A lower bound worked in full for aminodiazomethane (H₂NCHNN), (4e, 4o)

The model geometry is Cs, with these bond lengths in Å: N1–N2 1.14; C–N2 1.30; C–N3 1.41; C–H1 1.08; N3–H2, N3–H3 1.01. Angles: N1–N2–C 180°, N2–C–N3 120°, H1–C–N3 123°, H2–N3–C 117°. Dihedrals: N2–C–N3–H2 −68°, H1–C–N3–H2 112°. H is the Coulomb Hamiltonian of 4 electrons in the 4 natural orbitals of a ¹A′ CASSCF/cc-pVDZ solution, with 13 inner orbitals (11 a′, 2 a″) kept full.

Orbitals (Cs labels; main atomic weights):
1 (a″): mixed; N1 2p 67%, N2 2p 17%
2 (a′): π(N1–N2); N2 2p 56%, N1 2p 42%
3 (a′): π*(N1–N2); N1 2p 57%, N2 2p 40%
4 (a″): π*(N1–N2, C–N2); N2 2p 39%, N1 2p 32%

With E_pq = Σ_σ a†_pσ a_qσ, and leaving out the constant energy of the nuclei and inner orbitals, H = Σ h_pq E_pq + ½ Σ (pq|rs)(E_pq E_rs − δ_qr E_ps). The integrals below, rounded to whole millihartrees (mEh), define this finite model, whose lower bounds say nothing about the continuum. Those not related to them by permutation symmetry are zero.
h₁₁ = −1935, h₂₂ = −2099, h₃₃ = −1740, h₄₄ = −1478, h₁₄ = −203, h₂₃ = −88
(11|11) = 526, (22|22) = 566, (33|33) = 624, (44|44) = 516, (11|22) = 478, (11|33) = 510, (11|44) = 494, (22|33) = 573, (22|44) = 481, (33|44) = 513
(12|12) = 18, (13|13) = 16, (14|14) = 154, (23|23) = 177, (24|24) = 14, (34|34) = 19
(11|14) = 112, (11|23) = 63, (12|13) = 9, (12|24) = 1, (12|34) = 16, (13|24) = 13, (13|34) = 8, (14|22) = 39, (14|23) = 125, (14|33) = 82, (14|44) = 51, (22|23) = −17, (23|33) = 30, (23|44) = 4

Enclose its lowest singlet energy E by a trial state and a certificate short enough to check.

Energy bounds are rounded outwards (lower ones down, upper ones up), and floors on eigenvalues and the certificate's constant are rounded down. Gaps come from the printed energies.

The determinant Φ with occupations |2200⟩ has E₀ = 2h₁₁ + 2h₂₂ + (11|11) + (22|22) + 4(11|22) − 2(12|12) = −5100. These orthogonal functions have its spin:
E₃₂E₄₁Φ, with squared norm 4 and coupling to Φ −2(13|24) + 4(14|23) = 474
E₃₂²Φ/2, with coupling to Φ (23|23) = 177, lies −2h₂₂ + 2h₃₃ − (22|22) + (33|33) − 4(11|22) + 4(11|33) + 2(12|12) − 2(13|13) = 908 above it
E₄₁²Φ/2, with coupling to Φ (14|14) = 154
E₃₁²E₄₂²Φ/4, with coupling to Φ 0
On Φ and these, H − E₀ has the lower triangle [0; 474, 4778; 177, 468, 908; 154, 468, 0, 924; 0, 474, 154, 177, 1818]. The coefficients 1, −0.07, −0.15, −0.13, 0.04 give E ≤ −5100 − 85.131/1.0606 ≤ −5180.26. Full CI, which is numerically exact, gives E ≤ −5182.596, so the correlation energy E₀ − E is 82.596 mEh.

On 4 electrons, H is a sum over pairs of K = (h + h′)/3 + v, where h and h′ act on the pair's two electrons and v is their repulsion. A singlet has on average 3 singlet and 3 triplet pairs. Each costs at least K's lowest eigenvalue for its spin (the D condition). The normalized pair 11 has 2×(−1935)/3 + 526 = −764.0, and 12 has (−1935 − 2099)/3 + 478 ± 18. Here are K's blocks, as rounded lower triangles, each with a floor on its eigenvalues that was proved by exact elimination.
Singlet 11, 14, 22, 23, 33, 44: [−764.0; 62.7, −489.7; 18.0, 1.4, −833.3; 12.7, 29.0, −65.5, −529.7; 16.0, 11.3, 177.0, 0.9, −536.0; 154.0, −23.6, 14.0, 0, 19.0, −469.3] ≥ −926.0
Singlet 12, 13, 24, 34: [−848.7; 42.7, −699.0; −27.7, 141.0, −697.3; 138.0, 22.3, −25.3, −540.7] ≥ −918.1
Triplet 12, 13, 24, 34: [−884.7; 24.7, −731.0; 29.7, −109.0, −725.3; −112.0, −6.3, −25.3, −578.7] ≥ −931.0
Triplet 14, 23: [−797.7; 3.0, −883.7] ≥ −883.9
So E ≥ −3×926.0 − 3×931.0 = −5571.0, a gap of 470% of the correlation energy.

Holes give the Q condition. The full shell has the Fock elements F₁₁ = −1935 + 526 + 2×478 − 18 + 2×510 − 16 + 2×494 − 154 = 1367, F₂₂ = −2099 + 566 + 2×478 − 18 + 2×573 − 177 + 2×481 − 14 = 1322, F₃₃ = −1740 + 624 + 2×510 − 16 + 2×573 − 177 + 2×513 − 19 = 1864, F₄₄ = −1478 + 516 + 2×494 − 154 + 2×481 − 14 + 2×513 − 19 = 1827, F₁₄ = 193 and F₂₃ = 50, and the energy tr(h + F) = −872. Its 4 holes have −F for h and the same repulsion, and form 3 singlet and 3 triplet pairs.
Singlet 11, 14, 22, 23, 33, 44: [−385.3; 67.4, −416.7; 18.0, 1.4, −315.3; 12.7, 29.0, −47.6, −312.0; 16.0, 11.3, 177.0, 18.9, −618.7; 154.0, −18.9, 14.0, 0, 19.0, −702.0] ≥ −771.3
Singlet 12, 13, 24, 34: [−400.3; 55.3, −551.0; −24.3, 141.0, −554.7; 138.0, 25.7, −12.7, −698.3] ≥ −752.9
Triplet 12, 13, 24, 34: [−436.3; 37.3, −583.0; 26.3, −109.0, −582.7; −112.0, −9.7, −12.7, −736.3] ≥ −773.7
Triplet 14, 23: [−724.7; 3.0, −666.0] ≥ −724.9
So E ≥ −872 − 3×771.3 − 3×773.7 = −5507.0, a gap of 393%.

Subtracting squares first does better. Let γ_pq = ⟨E_pq⟩ and Γ_pq,rs = Σ_στ ⟨a†_pσ a†_qτ a_sτ a_rσ⟩ = Γ_qp,sr = Γ_rs,pq in a real state, so that ⟨H⟩ = Σ h_pq γ_pq + ½ Σ (pr|qs) Γ_pq,rs. ‖B‖² is ⟨B†B⟩ summed over any spin components, P†_pq = a†_p↑a†_q↓ + a†_q↑a†_p↓ (one term if p = q), and T†_pq creates a normalized triplet pair.
s₁ = ‖E₂₃ + 0.77E₁₄ + 0.29E₄₁ + 0.28E₃₂‖² = 0.0841γ₁₁ + 0.0784γ₂₂ + γ₃₃ + 0.5929γ₄₄ + 0.677Γ₁₄,₄₁ + 1.0784Γ₂₃,₃₂ + 0.4466Γ₁₁,₄₄ + 1.0112Γ₁₂,₄₃ + 1.7024Γ₁₃,₄₂ + 0.56Γ₂₂,₃₃
s₂ = ‖T†₂₃‖² = 3 − 1.5γ₂₂ − 1.5γ₃₃ + 0.5Γ₂₃,₂₃ − 0.5Γ₂₃,₃₂
s₃ = ‖P†₂₂ − 0.46P†₂₃ + 0.14P†₃₃‖² = 1.4428 − 1.2116γ₂₂ − 0.2312γ₃₃ + 1.0488γ₂₃ + 0.5Γ₂₂,₂₂ + 0.2116Γ₂₃,₂₃ + 0.2116Γ₂₃,₃₂ + 0.0098Γ₃₃,₃₃ − 0.92Γ₂₂,₂₃ + 0.14Γ₂₂,₃₃ − 0.1288Γ₂₃,₃₃
s₄ = ‖E₂₁ + 0.99E₃₄ + 0.52E₁₃‖² = γ₁₁ + 0.2704γ₃₃ + 0.9801γ₄₄ + Γ₁₂,₂₁ + 0.2704Γ₁₃,₃₁ + 0.9801Γ₃₄,₄₃ + 1.04Γ₁₁,₂₃ + 1.98Γ₁₃,₂₄ + 1.0296Γ₁₄,₃₃
s₅ = ‖P†₁₁ + 0.71P†₁₄ + 0.15P†₄₄‖² = 2.0307 − 1.5041γ₁₁ − 0.5266γ₄₄ − 1.633γ₁₄ + 0.5Γ₁₁,₁₁ + 0.5041Γ₁₄,₁₄ + 0.5041Γ₁₄,₄₁ + 0.01125Γ₄₄,₄₄ + 1.42Γ₁₁,₁₄ + 0.15Γ₁₁,₄₄ + 0.213Γ₁₄,₄₄
s₆ = ‖P†₁₂ + 0.25P†₁₃ + 0.18P†₃₄‖² = 2.1898 − 1.0625γ₁₁ − γ₂₂ − 0.0949γ₃₃ − 0.0324γ₄₄ − 0.09γ₁₄ − 0.5γ₂₃ + Γ₁₂,₁₂ + Γ₁₂,₂₁ + 0.0625Γ₁₃,₁₃ + 0.0625Γ₁₃,₃₁ + 0.0324Γ₃₄,₃₄ + 0.0324Γ₃₄,₄₃ + 0.5Γ₁₂,₁₃ + 0.5Γ₁₂,₃₁ + 0.36Γ₁₂,₃₄ + 0.36Γ₁₂,₄₃ + 0.09Γ₁₃,₃₄ + 0.09Γ₁₃,₄₃
s₇ = ‖P†₂₂ + 0.42P†₁₁ + 0.19P†₃₃‖² = 1.2125 − 0.1764γ₁₁ − γ₂₂ − 0.0361γ₃₃ + 0.0882Γ₁₁,₁₁ + 0.5Γ₂₂,₂₂ + 0.01805Γ₃₃,₃₃ + 0.42Γ₁₁,₂₂ + 0.0798Γ₁₁,₃₃ + 0.19Γ₂₂,₃₃
s₈ = ‖E₁₃ − 0.33E₃₄ − 0.2E₂₁‖² = 0.04γ₁₁ + γ₃₃ + 0.1089γ₄₄ + 0.04Γ₁₂,₂₁ + Γ₁₃,₃₁ + 0.1089Γ₃₄,₄₃ − 0.4Γ₁₁,₂₃ + 0.132Γ₁₃,₂₄ − 0.66Γ₁₄,₃₃
s₉ = ‖E₁₄ − 0.79E₂₃ + 0.04E₄₁ + 0.03E₃₂‖² = 0.0016γ₁₁ + 0.0009γ₂₂ + 0.6241γ₃₃ + γ₄₄ + 1.0016Γ₁₄,₄₁ + 0.625Γ₂₃,₃₂ + 0.08Γ₁₁,₄₄ − 0.0032Γ₁₂,₄₃ − 1.5776Γ₁₃,₄₂ − 0.0474Γ₂₂,₃₃

In ⟨H⟩ − 216s₁ − 81s₂ − 145.7s₃ − 33.8s₄ − 98.5s₅ − 30s₆ − 33s₇ − 46s₈ − 16s₉, these coefficients change:
constant: −3×81 − 1.4428×145.7 − 2.0307×98.5 − 2.1898×30 − 1.2125×33 ≥ −758.95
γ₁₁: −1935 − 0.0841×216 − 33.8 + 1.5041×98.5 + 1.0625×30 + 0.1764×33 − 0.04×46 − 0.0016×16 ≈ −1802.98
γ₂₂: −2099 − 0.0784×216 + 1.5×81 + 1.2116×145.7 + 30 + 33 − 0.0009×16 ≈ −1754.92
γ₃₃: −1740 − 216 + 1.5×81 + 0.2312×145.7 − 0.2704×33.8 + 0.0949×30 + 0.0361×33 − 46 − 0.6241×16 ≈ −1861.9
γ₄₄: −1478 − 0.5929×216 − 0.9801×33.8 + 0.5266×98.5 + 0.0324×30 − 0.1089×46 − 16 ≈ −1607.36
γ₁₄: −406 + 1.633×98.5 + 0.09×30 ≈ −242.45
γ₂₃: −176 − 1.0488×145.7 + 0.5×30 ≈ −313.81
Γ₁₁,₁₁: 263 − 0.5×98.5 − 0.0882×33 ≈ 210.84
Γ₁₂,₁₂: 478 − 30 = 448
Γ₁₂,₂₁: 18 − 33.8 − 30 − 0.04×46 = −47.64
Γ₁₃,₁₃: 510 − 0.0625×30 ≈ 508.13
Γ₁₃,₃₁: 16 − 0.2704×33.8 − 0.0625×30 − 46 ≈ −41.01
Γ₁₄,₁₄: 494 − 0.5041×98.5 ≈ 444.35
Γ₁₄,₄₁: 154 − 0.677×216 − 0.5041×98.5 − 1.0016×16 ≈ −57.91
Γ₂₂,₂₂: 283 − 0.5×145.7 − 0.5×33 = 193.65
Γ₂₃,₂₃: 573 − 0.5×81 − 0.2116×145.7 ≈ 501.67
Γ₂₃,₃₂: 177 − 1.0784×216 + 0.5×81 − 0.2116×145.7 − 0.625×16 ≈ −56.26
Γ₃₃,₃₃: 312 − 0.0098×145.7 − 0.01805×33 ≈ 309.98
Γ₃₄,₃₄: 513 − 0.0324×30 ≈ 512.03
Γ₃₄,₄₃: 19 − 0.9801×33.8 − 0.0324×30 − 0.1089×46 ≈ −20.11
Γ₄₄,₄₄: 258 − 0.01125×98.5 ≈ 256.89
Γ₁₁,₁₄: 224 − 1.42×98.5 = 84.13
Γ₁₁,₂₂: 18 − 0.42×33 = 4.14
Γ₁₁,₂₃: 18 − 1.04×33.8 + 0.4×46 ≈ 1.25
Γ₁₁,₃₃: 16 − 0.0798×33 ≈ 13.37
Γ₁₁,₄₄: 154 − 0.4466×216 − 0.15×98.5 − 0.08×16 ≈ 41.48
Γ₁₂,₁₃: 126 − 0.5×30 = 111
Γ₁₂,₃₁: 18 − 0.5×30 = 3
Γ₁₂,₃₄: 26 − 0.36×30 = 15.2
Γ₁₂,₄₃: 250 − 1.0112×216 − 0.36×30 + 0.0032×16 ≈ 20.83
Γ₁₃,₂₄: 32 − 1.98×33.8 − 0.132×46 ≈ −41
Γ₁₃,₃₄: 16 − 0.09×30 = 13.3
Γ₁₃,₄₂: 250 − 1.7024×216 + 1.5776×16 ≈ −92.48
Γ₁₃,₄₃: 164 − 0.09×30 = 161.3
Γ₁₄,₃₃: 16 − 1.0296×33.8 + 0.66×46 ≈ 11.56
Γ₁₄,₄₄: 102 − 0.213×98.5 ≈ 81.02
Γ₂₂,₂₃: −34 + 0.92×145.7 ≈ 100.04
Γ₂₂,₃₃: 177 − 0.56×216 − 0.14×145.7 − 0.19×33 + 0.0474×16 ≈ 30.13
Γ₂₃,₃₃: 60 + 0.1288×145.7 ≈ 78.77
Sharing each, unrounded, among its equal moments gives new integrals, and a new K.
Singlet 11, 14, 22, 23, 33, 44: [−780.31; 2.34, −750.35; 4.14, 1.41, −782.65; 0.88, 29.00, −3.22, −760.20; 13.37, 8.17, 30.13, −18.27, −621.31; 41.48, 0.14, 14.00, 0, 19.00, −557.79] ≥ −788.67
Singlet 12, 13, 24, 34: [−785.61; 4.70, −754.52; −0.41, −66.74, −625.76; 18.02, 46.89, −48.30, −664.50] ≥ −788.66
Triplet 12, 13, 24, 34: [−690.33; 1.70, −672.49; 2.41, 25.74, −653.76; −2.82, −33.59, −48.30, −624.28] ≥ −690.54
Triplet 14, 23: [−634.52; 3.00, −647.67] ≥ −648.33
So E ≥ −758.95 − 3×788.67 − 3×690.54 = −5196.58, a gap of 17%, and with the short trial state −5196.58 ≤ E ≤ −5180.26.

What each square buys, with the weights optimized afresh each time:
square | E ≥ with those up to it | E ≥ with all but it
s₁ | −5428 | −5431
s₂ | −5353.8 | −5263.8
s₃ | −5315.4 | −5273.1
s₄ | −5282.0 | −5206.2
s₅ | −5239.5 | −5260.5
s₆ | −5225.9 | −5229.6
s₇ | −5205.8 | −5222.0
s₈ | −5197.4 | −5204.6
s₉ | −5196.0 | −5197.4

A semidefinite program over all squares of aa, a†a† and a†a (DQG) certifies −5185.75 (a gap of 3.8%, in 0.02 s). Adding T1 and T2′, the sums of two squares of cubic operators whose three-electron terms cancel, gives −5183.235 (a gap of 0.77%, in 0.05 s).